Saturation field of competing exchange on the spinel lattice, J = (1, −1)

Spins 1/2 sit on the infinite spinel lattice (a pyrochlore lattice coupled to a diamond lattice's sites). Its 3D cell has six sites (A1 to A4, B1, B2), and A2(0,0,1) is A2 shifted by (0,0,1) cells. Each cell's 36 bonds form two symmetry classes:
class 1, J₁ = 1: A1–A2, A1–A2(0,0,1), A1–A3, A1–A3(−1,0,0), A1–A4, A1–A4(0,−1,0), A2–A3, A2–A3(−1,0,−1), A2–A4, A2–A4(0,−1,−1), A3–A4, A3–A4(1,−1,0) (between octahedral sites, making a connected net)
class 2, J₂ = −1: A1–B1(−1,0,0), A1–B1(0,−1,0), A1–B1(0,0,1), A1–B2, A1–B2(−1,1,0), A1–B2(−1,0,−1), A2–B1, A2–B1(−1,0,0), A2–B1(0,−1,0), A2–B2(0,0,−1), A2–B2(−1,0,−1), A2–B2(−1,1,−1), A3–B1, A3–B1(0,−1,0), A3–B1(0,0,1), A3–B2, A3–B2(0,1,0), A3–B2(0,0,−1), A4–B1, A4–B1(−1,0,0), A4–B1(0,0,1), A4–B2(0,1,0), A4–B2(−1,1,0), A4–B2(−1,1,−1) (between octahedral and tetrahedral sites, making a connected net)
H = Σ J Sᵢ·Sⱼ − h Σ Sᶻᵢ counts each bond once, with ħ = 1. Bound h*, the least h at which the fully polarized state is a ground state.

Bounds are rounded outwards (lower ones down, upper ones up), and a tiny safety margin can shift even round values. Gaps and percentages come from the printed bounds.

Let p₁, p₂ average the singlet projector Π = 1/4 − S·S by class, and n average ν = 1/2 − Sᶻ. A cell's energy exceeds the polarized state's by −12p₁ + 24p₂ + 6hn. Since 0 ≤ Πᵢⱼ ≤ νᵢ + νⱼ, and the antiferromagnetic couplings sum to 6 at A1 and 0 at B1, h* ≤ 6.

Give a magnon, or one flipped spin, the amplitudes u = 1, 0, −1, 0, 0, 0 on A1, A2, A3, A4, B1, B2 in every cell. A bond's Π is then (Δu)²/2, and by class Σ(Δu)² is 8 × 1² + 2 × 2² = 16 and 12 × 1² = 12. So h* ≥ (16 − 12)/(2 × 2) = 1.

Each of these optimized states lies below the polarized one for h under its entry, by interval arithmetic.
state | h* ≥
one magnon, with Bloch phases (0°, 111°, 111°) per cell | 1.261
18 unentangled spins, repeated by (1,0,0) (1,−1,1) (0,1,2), with n = 0.01 | 1.175
one 16-site and two 1-site clusters, repeated by (1,0,0) (1,−1,1) (0,1,2), with n = 0.02 | 1.175
A search for compact bound states of two, three or four magnons found none that beats one magnon.

Spread the coefficients of −12p₁ + 24p₂ + 6hn over a cluster to make an operator W, perhaps with added terms whose weights cancel over equivalent places. If W ≥ 0, then summing its symmetry copies shows that no state lies below the polarized one, so h* ≤ h. Here are six of 50 clusters tried with tuned weights, each the best trade-off of bound and simplicity in its size range, except II, picked as a weaker contrast:
I, a class-1 tetrahedron with one of its 22 neighbours: A1, A2, A3, A4, B1(0,0,1)
II, a triangle with two of its 22 neighbours: A1, A3(−1,0,0), B1(−1,0,0), A2(−1,1,0), A4(−1,0,−1)
III, a class-1 tetrahedron with three of its 22 neighbours: A1, A2, A3, A4, B1, B1(−1,0,0), B1(0,−1,0)
IV, a class-1 tetrahedron with four of its 22 neighbours: A1, A2, A3, A4, B1, B1(−1,0,0), B1(0,−1,0), B1(0,0,1)
V, a class-1 bond with ten of its 17 neighbours: A1, A2, A3, A4, B1(−1,0,0), B1(0,−1,0), B1, B1(0,0,1), B2, B2(0,0,−1), B2(−1,1,0), B2(−1,1,−1)
VI, a class-1 tetrahedron with ten of its 22 neighbours: A1, A2, A3, A4, B1, B1(−1,0,0), B1(0,−1,0), B1(0,0,1), B2, B2(0,1,0), B2(0,0,−1), B2(−1,1,0), B2(−1,0,−1), B2(−1,1,−1)
The table has the best h at which a search by Newton's method certified each, to 0.001, with the number of free weights in brackets.
cluster | sites | equal weights | tuned weights | added pair terms | added three-site terms | gap relative to 1.261 | seconds
I | 5 | 3.709 | 1.275 (2) | 1.275 (4) | 1.275 (7) | 1.1% | 0.6
II | 5 | 3.001 | none free | none free | none free | 138% | 0.2
III | 7 | 1.681 | 1.275 (3) | 1.275 (7) | 1.275 (21) | 1.1% | 1
IV | 8 | 1.275 | none free | none free | none free | 1.1% | 0.8
V | 12 | 1.613 | 1.275 (4) | 1.275 (14) | not run | 1.1% | 5
VI | 14 | 1.522 | 1.275 (2) | 1.275 (6) | not run | 1.1% | 18

At h = 1.28, number the sites of I from 1 to 5 and share out these weights evenly:
Π, class 1, total −12: −2.7 over 1–2, 2–3, 2–4; −9.3 over 1–3, 1–4, 3–4
Π, class 2, total 24: 24 over 1–5, 3–5, 4–5
ν, A sites, total 5.12: 3.32 over 1, 3, 4; 1.8 over 2
ν, B sites, total 2.56: 2.56 over 5
With 1 to 5 flipped spins, W's lowest levels are 0.0024, 1.1, 2.8, 4.2, 7.7. Interval Cholesky factorization proves W ≥ 0.0023 outside the polarized state, where it vanishes, so h* ≤ 1.28. The table's 1.275 comes from a separate certificate at that h, with the weights tuned to seven decimals.

The best upper bound is the table's entry for I with tuned weights, whose certificate isn't printed. So 1.261 ≤ h* ≤ 1.275. Cluster I closes 99.7% of the distance from 6 to 1.261. No state tried beats the single magnon's 1.261, but the bounds leave room for one.